Ising model on the hexagonal lattice of chains, with J₁, J₂, J₄, Y and h

The infinite hexagonal lattice of chains consists of the integer points (x, y, z), with metric R² = 3x² + 3xy + 3y² + 2z². Each site has a spin σ = ±1, and H = Σ J σᵢσⱼ + Σ Y σᵢσⱼσₖσₗ − Σ h σᵢ, counting each pair once, with couplings labelled by symmetry class. Y acts on every image of the rectangle (0,0,0), (1,0,0), (0,0,1), (1,0,1) (3 per site).

class | R² | example | pairs per site
1 | 2 | (0,0,0) to (0,0,1) | 1
2 | 3 | (0,0,0) to (1,0,0) | 3
4 | 8 | (0,0,0) to (0,0,2) | 1

Bound the ground-state energy per site, E₀, for (J₁, J₂, J₄, Y, h) = (−8, 6, 3, 2, 10), (4, 2, 2, −2, 3) and (5, 1, 1, 1, 26).

With spatial averages M = ⟨σ⟩, C = ⟨σᵢσⱼ⟩ and U = ⟨σᵢσⱼσₖσₗ⟩, the energy per site is E = J₁C₁ + 3J₂C₂ + J₄C₄ + 3YU − hM. An inequality that holds in every state of a small cluster can be averaged over all the cluster's symmetry images. That makes it a linear constraint on these moments in any configuration, periodic or not. Below, a, b, c, … are the values on a cluster's sites, in order, and brackets give the classes of their pairs. Each step adds a constraint that the last optimum violates, and minimizes E again. The steps were picked from a wider search, with the final certificate known.

For (−8, 6, 3, 2, 10), E = −10M − 8C₁ + 18C₂ + 3C₄ + 6U. Term by term, E ≥ −45 at the moments (M, C₁, C₂, C₄, U) = (1, 1, −1, −1, −1).
On the pair a (0,0,0), b (1,0,0) [in class 2], L₁ = ⟨(1−a)(1−b)⟩ = 1 − 2M + C₂ ≥ 0. It was −2 at the last optimum; now linear programming gives E ≥ −35 at (0, 1, −1, −1, −1).
On the equilateral triangle a (0,0,0), b (1,0,0), c (0,1,0) [all pairs in class 2], ⟨(a+b+c)²⟩ = 3 + 6C₂ ≥ 1, as the sum is odd, so L₂ = 1 + 3C₂ ≥ 0. It was −2; now E ≥ −79/3 at (1/3, 1, −1/3, −1, −1).
On (0,0,0), (0,0,2) [in class 4], L₃ = ⟨(1−a)(1−b)⟩ = 1 − 2M + C₄ ≥ 0. It was −2/3; now E ≥ −73/3 at (1/3, 1, −1/3, −1/3, −1).
On (0,0,0), (0,0,1), (0,0,2) [ab, bc in class 1; ac in 4], (a−b+c)² ≥ 1 gives L₄ = 1 − 2C₁ + C₄ ≥ 0. It was −4/3; now E ≥ −61/3 at (1/3, 1, −1/3, 1, −1).
On the rectangle a (0,0,0), b (1,0,0), c (0,0,1), d (1,0,1), add these lines, whose means follow the arrows:
  ab + cd → 2C₂
  abcd → U
Over 2⁴ states the least sum is −1, so L₅ = 1 + 2C₂ + U ≥ 0. It was −2/3; now E ≥ −49/3 at (1/3, 1, −1/3, 1, −1/3).
On the sites of L₅, add:
  −(ac + bd) → −2C₁
  abcd → U
Over 2⁴ states the least sum is −1, so L₆ = 1 − 2C₁ + U ≥ 0. It was −4/3; now E ≥ −15 at (1/3, 1/3, −1/3, −1/3, −1/3).
On a (0,0,0), b (1,0,0), c (0,1,0), d (0,0,1), e (1,0,1), add:
  −(a + b + d + e) − 2c → −6M
  −(ad + be) → −2C₁
  2(ab + de) + ac + bc → 6C₂
  cd + ce − (ae + bd) → 0, in a further class 3, with R² = 5
  2abde → 2U
Over 2⁵ states the least sum is −4, so L₇ = 2 − 3M − C₁ + 3C₂ + U ≥ 0. It was −2/3; now E ≥ −13 at (1/6, 1/6, −1/3, −2/3, −1/3).
On a (0,0,0), b (1,0,0), c (0,1,0), d (0,0,1), e (1,0,1), f (0,1,1), add:
  −(a + b + c + d + e + f) → −6M
  −(ad + be + cf) → −3C₁
  ab + ac + bc + de + df + ef → 6C₂
  abde + acdf + bcef → 3U
Over 2⁶ states the least sum is −4, so L₈ = 4 − 6M − 3C₁ + 6C₂ + 3U ≥ 0. It was −1/2; now E ≥ −37/3 at (1/9, 1/9, −1/3, −7/9, −1/3).
The certificate is E + 37/3 = 2L₂ + L₃ + 2L₄ + 2L₅ + (4/3)L₈, in which no term is negative. From above, a search of periodic cells suggests σ = −1 only where 3x − 3y − z ≡ 0, 1, 4, 5 mod 9 (9-site cell). Per cell 4 of 9, 18 of 27 and 8 of 9 pairs are antiparallel, which matches the optimum, so E₀ = −37/3.
Relative to the ordering energy (a uniformly random configuration’s energy minus this one’s), 37/3, the gap went 265%, 184%, 114%, 97%, 65%, 32%, 22%, 5.4%, 0, and dropping one constraint reopens it to 22% (L₂), 2.7% (L₃), 11% (L₄), 8.1% (L₅) or 5.4% (L₈). For general couplings the multipliers are J₂ − 2Y on L₂, (2J₁ + 4J₄ + h)/6 on L₃, (2J₄ − 2J₁ − h)/6 on L₄, (J₁ + 2J₄ + 9Y − h)/3 on L₅ and (h − J₁ − 2J₄)/9 on L₈. Varying h alone, the proof holds for 4 ≤ h ≤ 16. Below 4 the structure is beaten by σ = −1 only where 2x − 2y − z ≡ 0, 1, 2 mod 6 (6-site cell), with moments (0, 1/3, −1/3, −1/3, −1/3).

For (4, 2, 2, −2, 3), E = −3M + 4C₁ + 6C₂ + 2C₄ − 6U. With L₁ to L₈, E ≥ −14 at (0, −1, −1/3, −1, 1).
On the sites of L₄, (a+b+c)² ≥ 1 gives L₉ = 1 + 2C₁ + C₄ ≥ 0. It was −2; now E ≥ −11 at (1/3, −1, −1/3, 1, 1).
On (0,0,0), (0,0,1) [in class 1], L₁₀ = ⟨(1−a)(1−b)⟩ = 1 − 2M + C₁ ≥ 0. It was −2/3, but (1/3, −1/3, −1/3, −1/3, 1) still reaches −11.
On the sites of L₇, add:
  −3(a + b + d + e) → −12M
  ad + be → 2C₁
  2(ab + de) + ac + bc → 6C₂
  ae + bd − (cd + ce) → 0, in class 3
  −2abde → −2U
Over 2⁵ states the least sum is −6, so L₁₁ = 3 − 6M + C₁ + 3C₂ − U ≥ 0. It was −4/3; now E ≥ −73/7 at (1/7, −1/7, −1/3, −5/7, 1).
On a (0,0,0), b (1,0,0), c (0,0,1), d (1,0,1), e (0,0,2), f (1,0,2), add:
  −2(a + b + c + d + e + f) → −12M
  ac + bd + ce + df → 4C₁
  ab + ef → 2C₂
  ae + bf → 2C₄
  −(abcd + cdef) → −2U
Over 2⁶ states the least sum is −6, so L₁₂ = 3 − 6M + 2C₁ + C₂ + C₄ − U ≥ 0. It was −4/21; now E ≥ −31/3 at (1/9, −1/3, −1/3, −1/3, 1).
The certificate is E + 31/3 = (11/6)L₂ + (3/2)L₉ + (1/2)L₁₂ + (11/2)(1 − U). Take σ = −1 only at (0,0,0), (1,0,1), (0,1,1), (0,0,2), with periods (1,1,0), (−1,2,0), (0,0,3) (9-site cell). Per cell 6 of 9, 18 of 27 and 6 of 9 pairs are antiparallel, which matches the optimum, so E₀ = −31/3.
Relative to the ordering energy, 31/3, the gap went 35%, 6.5%, 6.5%, 0.92%, 0, and dropping one constraint reopens it to 31% (L₂), 29% (L₉) or 0.92% (L₁₂). The simpler choice of σ = −1 only where y + z ≡ 0 mod 2 (2-site cell) has moments (0, −1, −1/3, 1, 1), so the certificate's nonzero term is L₁₂ = 2/3, and it lies (1/2)·(2/3) = 1/3 above the lower bound.

For (5, 1, 1, 1, 26), E = −26M + 5C₁ + 3C₂ + C₄ + 3U. With L₁ to L₁₂, E ≥ −46/3 at (2/3, 1/3, 1/3, 1/3, −1/3).
The certificate is E + 46/3 = L₁ + L₃ + 2L₆ + (1/3)L₈ + 10L₁₀. Take σ = −1 only where 2x − 2y − z ≡ 0 mod 6 (6-site cell). Per cell 2 of 6, 6 of 18 and 2 of 6 pairs are antiparallel, which matches the optimum, so E₀ = −46/3.
Relative to the ordering energy, 46/3, dropping one constraint reopens the gap to 1.1% (L₁), 4.3% (L₃), 17% (L₆), 1.7% (L₈) or 63% (L₁₀). As M = 2/3 − (1/2)L₁ − (1/4)L₆ + (1/12)L₈ − (1/4)L₁₀, any configuration within ε of E₀ has 2/3 − (1/2)ε ≤ M ≤ 2/3 + (1/4)ε.

The searches whose results were kept took 0.9 s.